Casimir bounds for Fe₆Mn as a centred wheel with 6 spokes

Sites 1…6 are Fe³⁺ (s = 5/2); site 7 is Mn²⁺ (s = 5/2). H = Σ J Sᵢ·Sⱼ over 12 bonds (model values, cm⁻¹):
J = 10 on 1–2, 1–6, 1–7, 2–3, 2–7, 3–4, 3–7, 4–5, 4–7, 5–6, 5–7, 6–7
Bound E₀, the lowest of its 279,936 energies, by splitting H into solvable pieces.

Bounds are rounded outwards (lower ones down, upper ones up). Gaps, the slack and its shares come from the printed numbers.

If H is a sum of pieces, E₀ is at least the sum of their lowest eigenvalues. S(A) sums the spins on the sites A, so S(A)² = Σ s(s+1) + 2Σ Sᵢ·Sⱼ. Two such spins of sizes a and b, coupled to c (written a ⊗ b → c), have S(A)·S(B) = [c(c+1) − a(a+1) − b(b+1)]/2. Images are under the 12 symmetries generated by (2 6)(3 5) and (1 2 3 4 5 6).

Minimizing each bond, E₀ ≥ −12×10×(5/2)×(5/2 + 1) = −1050. That would need S₇·S(1…6) = −6×8.75 = −52.5, below its minimum −40.

A star is a site with some of its neighbours. A linear program shares the couplings among stars:
  5 S₇·S(1…6) ≥ −5×(5/2)×(15 + 1) = −200
  5 S₁·S(2,6,7) ≥ −5×(5/2)×(15/2 + 1) = −106.25; likewise S₂·S(1,3,7), S₃·S(2,4,7), S₄·S(3,5,7), S₅·S(4,6,7) and S₆·S(1,5,7)
Pairs in several pieces get their full J: 2×5 = 10 on 1–2, 1–7 (and pairs equivalent by symmetry). So E₀ ≥ −200 − 6×106.25 = −837.5. No weights do better: ⟨Sᵢ·Sⱼ⟩ = −175/24 on 1–2, 1–6, 2–3, 3–4, 4–5, 5–6; −20/3 on 1–7, 2–7, 3–7, 4–7, 5–7, 6–7 obeys all such inequalities at this energy. But it makes S(1,2,7)² = 26.25 + 2×(−175/24 − 2×20/3) = −15, below its minimum 0.75.

Adding triangles:
  2.5 S₁·S(2,6) ≥ −2.5×(5/2)×(5 + 1) = −37.5; likewise S₂·S(1,3), S₃·S(2,4), S₄·S(3,5), S₅·S(4,6) and S₆·S(1,5)
  2.5 S(1,2,7)² ≥ 2.5×(1/2)×(3/2) = 1.875; likewise S(1,6,7)², S(2,3,7)², S(3,4,7)², S(4,5,7)² and S(5,6,7)²
Pairs in several pieces get their full J: 5 + 2×2.5 = 10 on 1–2; 2×5 = 10 on 1–7 (and pairs equivalent by symmetry). Subtract the squares' s(s+1) terms, 45×8.75 = 393.75. So E₀ ≥ −6×37.5 + 6×1.875 − 393.75 = −607.5. Bicliques such as S(1,3)·S(2,7) gain nothing.

S(A)², S(B)² and S(A)·S(B) commute, so mixed pieces are solvable too, bonded or not:
  (8/5) S₇·S(1…6) + (7/20) S(1…6)² is least at 5/2 ⊗ 5 → 5/2: (8/5)×(−15) + (7/20)×30 = −27/2
  (22/5) S₁·S(2,6,7) + S(2,6,7)² is least at 5/2 ⊗ 11/2 → 3: (22/5)×(−65/4) + (143/4) = −143/4 [6 images]
  −(7/20) S₁·S(3,4,5) + (1/8) S(3,4,5)² is least at 5/2 ⊗ 7/2 → 6: −(7/20)×(35/4) + (1/8)×(63/4) = −35/32 [6 images]
  −(9/4) S₁·S₃ ≥ −(9/4)×(5/2)×(5/2) = −225/16; likewise S₁·S₅, S₂·S₄, S₂·S₆, S₃·S₅ and S₄·S₆
Pairs in several pieces get their full J: 2×22/5 + 7/10 + 2×1/4 = 10 on 1–2; 2 + 7/10 + 1/4 − 2×7/20 − 9/4 = 0 on 1–3; 7/10 − 2×7/20 = 0 on 1–4; 22/5 + 2×2 + 8/5 = 10 on 1–7 (and pairs equivalent by symmetry). Subtract the squares' s(s+1) terms, (447/20)×(35/4) = 3129/16. So E₀ ≥ −27/2 − 6×143/4 − 6×35/32 − 6×225/16 − 3129/16 = −1029/2.

Any state's mean energy bounds E₀ from above. A collinear state with 2, 4, 6 down frustrates 1–7, 3–7, 5–7 and gives −9×62.5 + 3×62.5 = −375. In a coupled state Sᵢ acts as gᵢS(A) (projection theorem), with g = 1 at first. Joining A to B adds the energy K times the product S(A)·S(B), where K = Σ J gᵢgⱼ over the bonds between them:
  Align S(1,3,5) to 15/2: g = 1/3.
  Align S(2,4,6) to 15/2: g = 1/3.
  S(1,3,5) with S(2,4,6), 15/2 ⊗ 15/2 → 3: product (12 − 63.75 − 63.75)/2 = −57.75, K = 6×10×(1/3)×(1/3) = 20/3, energy −385; g scales by 1/2 and 1/2.
  S(1…6) with S₇, 3 ⊗ 5/2 → 1/2: product (0.75 − 12 − 8.75)/2 = −10, K = 6×10×(1/6) = 10, energy −100.
So E₀ ≤ −385 − 100 = −485, with S = 1/2.

method | certified E₀ | relative gap to −497.87
12 bonds | ≥ −1050.00 | 111%
+ 81 stars | ≥ −837.50 | 68%
+ 6 triangles | ≥ −607.50 | 22%
+ 6 bicliques | ≥ −607.50 | 22%
19 pieces as above | ≥ −514.50 | 3.3%
best mixed pieces found (<0.1 s) | ≥ −514.29 | 3.3%
SDP, ⟨O†O⟩ ≥ 0 for O linear in the spins (4 moments, <0.1 s) | ≥ −590.63 | 19%
SDP, O quadratic (34 moments, 0.1 s) | ≥ −499.56 | 0.34%
collinear | ≤ −375.00 | 25%
coupled | ≤ −485.00 | 2.6%
matrix-product state (54 multiplets kept, S = 1/2, 1 s) | ≤ −497.87 | 0

Uncertified ⟨Sᵢ·Sⱼ⟩, averaged over images, in the matrix-product state (coupled state in brackets): −6.63 (−6.42) on 1–2, −1.67 (−1.67) on 1–7. The last split's slack, −497.87 + 514.5 = 16.63, divides among its pieces by how far their means in that state (from unrounded correlations) exceed their minima:
piece | mean | minimum | share with images
4.4 S₁·S(2,6,7) + S(2,6,7)² | −34.28 | −35.75 | 53%
−2.25 S₁·S₃ | −13.30 | −14.0625 | 28%
1.6 S₇·S(1…6) + 0.35 S(1…6)² | −11.8 | −13.5 | 10%
−0.35 S₁·S(3,4,5) + 0.125 S(3,4,5)² | −0.84 | −35/32 | 9%